A sum of squares for a cluster–Ising model on a bow tie

Each site has a spin ½ with Pauli matrices X, Y, Z, and a string is a product of these. Enclose the lowest eigenvalue E₀ of
  (a) H = −X₁Z₂Z₃ − Z₁X₂Z₃ − 2Z₁Z₂X₃Z₄Z₅ − Z₃X₄Z₅ − Z₃Z₄X₅ − 4X₁X₂ − 4X₁X₃ − 4X₂X₃ − 4X₃X₄ − 4X₃X₅ − 4X₄X₅
  (b) H = −X₁Z₂Z₃ − 4Z₁X₂Z₃ − Z₁Z₂X₃Z₄Z₅ − Z₃X₄Z₅ − 4Z₃Z₄X₅ + Z₁Z₂ + Z₁Z₃ − Z₂Z₃ + Z₃Z₄ − Z₃Z₅ + Z₄Z₅

Bounds are rounded outwards (lower ones down, upper ones up). Unless stated otherwise, percentages come from the rounded numbers as printed.

(a) Giving each term its own lowest eigenvalue, E₀ ≥ −30. The aim is to write the energy as a constant plus squares A†A, whose means cannot be negative. H is unchanged by the site permutations (1 4 2 5) and (1 2). Average the ground state over the group that these generate, and write ≃ between operators that then have equal means. Then H ≃ −4Z₁X₂Z₃ − 2Z₁Z₂X₃Z₄Z₅ − 8X₁X₂ − 16X₁X₃. In A†A, two strings with real coefficients leave a cross term only if they commute, and a relative factor i reverses that. Take
  A₁ = 7Z₁X₂Z₃ − 2Z₁Z₂X₃Z₄Z₅ − Z₃Z₄X₅ − 7iY₁Z₃
    A₁†A₁ = 103 − 28Y₂Y₃Z₄Z₅ − 14Z₁X₂Z₄X₅ − 98X₁X₂ + 4Z₁Z₂Y₃Y₅ ≃ 103 − 24Z₁Z₂Y₃Y₄ − 14Z₁X₂Z₄X₅ − 98X₁X₂
  A₂ = 8 − X₁Z₂Z₃ − Z₁Z₂X₃Z₄Z₅ − Z₃X₄Z₅ − 8X₁X₃
    A₂² = 131 − 16X₁Z₂Z₃ − 16Z₁Z₂X₃Z₄Z₅ − 16Z₃X₄Z₅ − 128X₁X₃ + 2Y₁Y₃Z₄Z₅ + 2X₁Z₂X₄Z₅ + 2Z₁Z₂Y₃Y₄ ≃ 131 − 32Z₁X₂Z₃ − 16Z₁Z₂X₃Z₄Z₅ − 128X₁X₃ + 4Z₁Z₂Y₃Y₄ + 2Z₁X₂Z₄X₅
Let W = A₁†A₁ + 6A₂², and compare it with the energy term by term:
operator | coefficient in W | in 48H
Z₁X₂Z₃ | 6·(−32) = −192 | −192
Z₁Z₂X₃Z₄Z₅ | 6·(−16) = −96 | −96
X₁X₂ | −98 | −384
X₁X₃ | 6·(−128) = −768 | −768
Z₁Z₂Y₃Y₄ | −24 + 6·4 = 0 | 0
Z₁X₂Z₄X₅ | −14 + 6·2 = −2 | 0
1 | 103 + 6·131 = 889 | 0
So 48H ≃ W − 889 − 286X₁X₂ + 2Z₁X₂Z₄X₅. As ⟨W⟩ ≥ 0 and no string's mean exceeds 1 in size, E₀ ≥ (−889 − 286 − 2)/48 = −1177/48 ≥ −24.5209.

For an upper bound, take the uniform mixture with X₁X₂ = X₁X₃ = X₃X₄ = X₃X₅ = 1. Only products of the fixed strings have nonzero means, so ⟨X₁Z₂Z₃⟩ = ⟨Z₁X₂Z₃⟩ = ⟨Z₁Z₂X₃Z₄Z₅⟩ = ⟨Z₃X₄Z₅⟩ = ⟨Z₃Z₄X₅⟩ = 0, ⟨X₂X₃⟩ = ⟨X₄X₅⟩ = 1. This gives ⟨H⟩ = −4 − 4 − 4 − 4 − 4 − 4 = −24.

Hence −24.5209 ≤ E₀ ≤ −24, a gap of 2.2% of the trial energy's depth below the spectrum's mean (at 0). Numerically (uncertified) E₀ ≈ −24.2536, so the lower bound has 51% of the slack. Of the unrounded lower bound's slack in the ground state, in shares rounded to add up, the squares in turn hold 37%, 37%, and the leftover terms 26%.

(b) Term by term, E₀ ≥ −17. H is unchanged by the site permutation (1 4)(2 5). Average the ground state over the group that this generates, and write ≃ between operators that then have equal means. Then H ≃ −2X₁Z₂Z₃ − 8Z₁X₂Z₃ − Z₁Z₂X₃Z₄Z₅ + 2Z₁Z₂ + 2Z₁Z₃ − 2Z₂Z₃. Take
  A₁ = 3 − 2X₁Z₂Z₃ − Z₁Z₂X₃Z₄Z₅ + 2Z₁Z₃
    A₁² = 18 − 12X₁Z₂Z₃ − 6Z₁Z₂X₃Z₄Z₅ + 12Z₁Z₃ + 4Y₁Y₃Z₄Z₅ ≃ 18 − 12X₁Z₂Z₃ − 6Z₁Z₂X₃Z₄Z₅ + 12Z₁Z₃ + 4Z₁Z₂Y₃Y₄
  A₂ = 2Z₁Y₃Z₄Z₅ + 9Z₂Y₃Z₄Z₅ − 2iX₃Z₄Z₅ + 8Z₁Y₂X₃Z₄Z₅
    A₂†A₂ = 153 + 36Z₁Z₂ − 8Z₁Z₃ − 36Z₂Z₃ − 144Z₁X₂Z₃
  A₃ = 4Z₁Y₃Z₄Z₅ + 3iZ₂X₄Z₅ + 2iX₃Z₄Z₅
    A₃†A₃ = 29 − 24Z₁Z₂Y₃Y₄ + 16Z₁Z₃
Let W = 6A₁² + 2A₂†A₂ + A₃†A₃:
operator | in W | in 36H
X₁Z₂Z₃ | 6·(−12) = −72 | −72
Z₁X₂Z₃ | 2·(−144) = −288 | −288
Z₁Z₂X₃Z₄Z₅ | 6·(−6) = −36 | −36
Z₁Z₂ | 2·36 = 72 | 72
Z₁Z₃ | 6·12 + 2·(−8) + 16 = 72 | 72
Z₂Z₃ | 2·(−36) = −72 | −72
Z₁Z₂Y₃Y₄ | 6·4 − 24 = 0 | 0
1 | 6·18 + 2·153 + 29 = 443 | 0
So 36H ≃ W − 443. As ⟨W⟩ ≥ 0, E₀ ≥ −443/36 ≥ −12.3056.

For an upper bound, start from the state with Z₁X₂Z₃ = X₁Z₂Z₃ = Z₃Z₄X₅ = Z₃X₄Z₅ = Z₁Z₂X₃Z₄Z₅ = 1. With c = cos θ and s = sin θ, U = exp(iθG/2) has U†PU = cP + i·sPG if P anticommutes with G. Apply U in turn for
  G = Y₁Z₂, c₁ = 15/17, s₁ = −8/17
  G = Y₄Z₅, c₂ = 15/17, s₂ = −8/17
  G = Z₁Y₂, c₃ = 24/25, s₃ = 7/25
  G = Z₄Y₅, c₄ = 24/25, s₄ = 7/25
Only products of the fixed strings have nonzero means in the starting state, so ⟨X₁Z₂Z₃⟩ = c₁ = 15/17, ⟨Z₁X₂Z₃⟩ = c₃ = 24/25, ⟨Z₁Z₂X₃Z₄Z₅⟩ = c₁c₂c₃c₄ = 5184/7225, ⟨Z₃X₄Z₅⟩ = c₂ = 15/17, ⟨Z₃Z₄X₅⟩ = c₄ = 24/25, ⟨Z₁Z₂⟩ = s₁s₃ = −56/425, ⟨Z₁Z₃⟩ = s₁ = −8/17, ⟨Z₂Z₃⟩ = s₃ = 7/25, ⟨Z₃Z₄⟩ = s₂ = −8/17, ⟨Z₃Z₅⟩ = s₄ = 7/25, ⟨Z₄Z₅⟩ = s₂s₄ = −56/425. This gives ⟨H⟩ = −15/17 − 4·(24/25) − 5184/7225 − 15/17 − 4·(24/25) − 56/425 − 8/17 − 7/25 − 8/17 − 7/25 − 56/425 ≤ −11.9269.

Hence −12.3056 ≤ E₀ ≤ −11.9269, a gap of 3.2% of the trial energy's depth below the spectrum's mean (at 0). Numerically E₀ ≈ −12.1485, so the upper bound has 59% of the slack. The squares hold 51%, 13%, 36%.